Ising model on the Lieb lattice, with J₁, J₂, W and h

The infinite Lieb lattice consists of the integer points (x, y) with no odd coordinate (type A) or one (type B), with metric R² = x² + y². Each site has a spin σ = ±1, and H = Σ J σᵢσⱼ + Σ W σᵢσⱼσₖ − Σ h σᵢ, counting each pair once, with couplings labelled by symmetry class. W acts on every image of the straight row (0,0), (1,0), (2,0) (2/3 per site).

class | R² | example | pairs per site
1 | 1 | (0,0) to (1,0), A–B | 4/3
2 | 2 | (1,0) to (0,1), B–B | 4/3

Bound the ground-state energy per site, E₀, for (J₁, J₂, W, h) = (3, 2, 1, 1), (3, 1, 1, 7) and (5, 1, 1, 17).

With spatial averages M = ⟨σ⟩, C = ⟨σᵢσⱼ⟩ and T = ⟨σᵢσⱼσₖ⟩, the energy per site is E = (4/3)J₁C₁ + (4/3)J₂C₂ + (2/3)WT − (1/3)hM_A − (2/3)hM_B. An inequality that holds in every state of a small cluster can be averaged over all the cluster's symmetry images. That makes it a linear constraint on these moments in any configuration, periodic or not. Below, a, b, c, … are the values on a cluster's sites, in order, and brackets give the classes of their pairs. Each step adds a constraint that the last optimum violates, and minimizes E again. The steps were picked from a wider search, with the final certificate known.

For (3, 2, 1, 1), E = −(1/3)M_A − (2/3)M_B + 4C₁ + (8/3)C₂ + (2/3)T. Term by term, E ≥ −25/3 at the moments (M_A, M_B, C₁, C₂, T) = (1, 1, −1, −1, −1).
On the pair a (1,0), b (0,1) [types BB; in class 2], L₁ = ⟨(1−a)(1−b)⟩ = 1 − 2M_B + C₂ ≥ 0. It was −2 at the last optimum; now linear programming gives E ≥ −23/3 at (1, 0, −1, −1, −1).
On (0,0), (1,0) [types AB; in class 1], L₂ = ⟨(1−a)(1−b)⟩ = 1 − M_A − M_B + C₁ ≥ 0. It was −1; now E ≥ −22/3 at (0, 0, −1, −1, −1).
On the right triangle a (0,0), b (1,0), c (0,1) [types ABB; ab, ac in class 1; bc in 2], ⟨(a+b+c)²⟩ = 3 + 4C₁ + 2C₂ ≥ 1, as the sum is odd, so L₃ = 1 + 2C₁ + C₂ ≥ 0. It was −2; now E ≥ −11/3 at (1, 0, 0, −1, −1).
On (0,0), (1,0), (2,0) [types ABA], add these lines, whose means follow the arrows:
  −(a + c) → −2M_A
  −(ab + bc) → −2C₁
  2abc → 2T
Over 2³ states the least sum is −2, so L₄ = 1 − M_A − C₁ + T ≥ 0. It was −1; now E ≥ −10/3 at (0, 0, 0, −1, −1).
The certificate is E + 10/3 = (1/3)L₁ + (13/6)L₃ + (1/3)L₄ + (1/6)(1 + C₂) + (1/3)(1 + T), in which no term is negative. From above, a search of periodic cells suggests σ = −1 only at (0,0), (1,0), (1,2), with periods (2,0), (0,4) (6-site cell). Per cell 4 of 8 and 8 of 8 pairs are antiparallel, which matches the optimum, so E₀ = −10/3.
Relative to the ordering energy (a uniformly random configuration’s energy minus this one’s), 10/3, the gap went 150%, 130%, 120%, 10%, 0, and dropping one constraint reopens it to 20% (L₁), 120% (L₃) or 10% (L₄). For general couplings the multipliers are h/3 on L₁, (4J₁ + h)/6 on L₃, h/3 on L₄, (8J₂ − 4J₁ − 3h)/6 on (1 + C₂) and (2W − h)/3 on (1 + T). Varying W alone, the proof holds for W ≥ 1/2. Below 1/2 the structure is beaten by σ = −1 only where x ≡ 1 mod 2 (3-site cell), with moments (1, 0, 0, −1, 0).

For (3, 1, 1, 7), E = −(7/3)M_A − (14/3)M_B + 4C₁ + (4/3)C₂ + (2/3)T. With L₁ to L₄, E ≥ −17/3 at (−1, 1, −1, 1, −1).
On the sites of L₄, add:
  a + c → 2M_A
  ab + bc → 2C₁
  2abc → 2T
Over 2³ states the least sum is −2, so L₅ = 1 + M_A + C₁ + T ≥ 0. It was −2; now E ≥ −43/9 at (1/3, 1/3, −1/3, −1/3, −1).
On a (0,0), b (1,0), c (2,0), d (0,1), e (2,1), f (1,2) [types ABABBB], add:
  −3(a + c) → −6M_A
  f − 3(d + e) − 7b → −12M_B
  3(ab + bc) + 2(ad + ce) → 10C₁
  3(bd + be) + df + ef → 8C₂
  de − bf → 0, in a further class 3″, with R² = 4
  2(ae + cd) − 2(af + cf) → 0, in a further class 4, with R² = 5
  6abc → 6T
Over 2⁶ states the least sum is −14, so L₆ = 7 − 3M_A − 6M_B + 5C₁ + 4C₂ + 3T ≥ 0. It was −2; now E ≥ −14/3 at (0, 1/2, −1/2, 0, −1/2).
The certificate is E + 14/3 = (5/6)L₁ + (8/3)L₂ + (5/18)L₃ + (1/2)L₅ + (1/18)L₆. Take σ = −1 only where 2x + y ≡ 0 mod 4 (6-site cell). Per cell 6 of 8 and 4 of 8 pairs are antiparallel, which matches the optimum, so E₀ = −14/3.
Relative to the ordering energy, 14/3, the gap went 21%, 2.4%, 0, and dropping one constraint reopens it to 18% (L₁), 93% (L₂), 8.9% (L₃), 21% (L₅) or 2.4% (L₆). The simpler choice of σ = −1 on type A and σ = +1 on type B has moments (−1, 1, −1, 1, 1), so the certificate's nonzero term is L₆ = 6, and it lies (1/18)·6 = 1/3 above the lower bound.

For (5, 1, 1, 17), E = −(17/3)M_A − (34/3)M_B + (20/3)C₁ + (4/3)C₂ + (2/3)T. With L₁ to L₆, E ≥ −32/3 at (0, 1, 0, 1, −1).
The certificate is E + 32/3 = (4/3)L₁ + (37/6)L₂ + (1/2)L₅ + (5/2)(1 − M_B) + (1/6)(1 + T). Take σ = −1 only where x + y ≡ 0 mod 4 (6-site √2×√2 cell). Per cell 4 of 8 and 0 of 8 pairs are antiparallel, which matches the optimum, so E₀ = −32/3.
Relative to the ordering energy, 32/3, dropping one constraint reopens the gap to 13% (L₁), 103% (L₂) or 9.4% (L₅). For general couplings the multipliers are 4J₂/3 on L₁, (4J₁ + h)/6 on L₂, (4J₁ − h)/6 on L₅, (3h − 4J₁ − 16J₂)/6 on (1 − M_B) and (4W + h − 4J₁)/6 on (1 + T). Varying h alone, the proof holds for 16 ≤ h ≤ 20. Below 16 the structure is beaten by σ = −1 on type A and σ = +1 on type B, with moments (−1, 1, −1, 1, 1).

The searches whose results were kept took 0.4 s.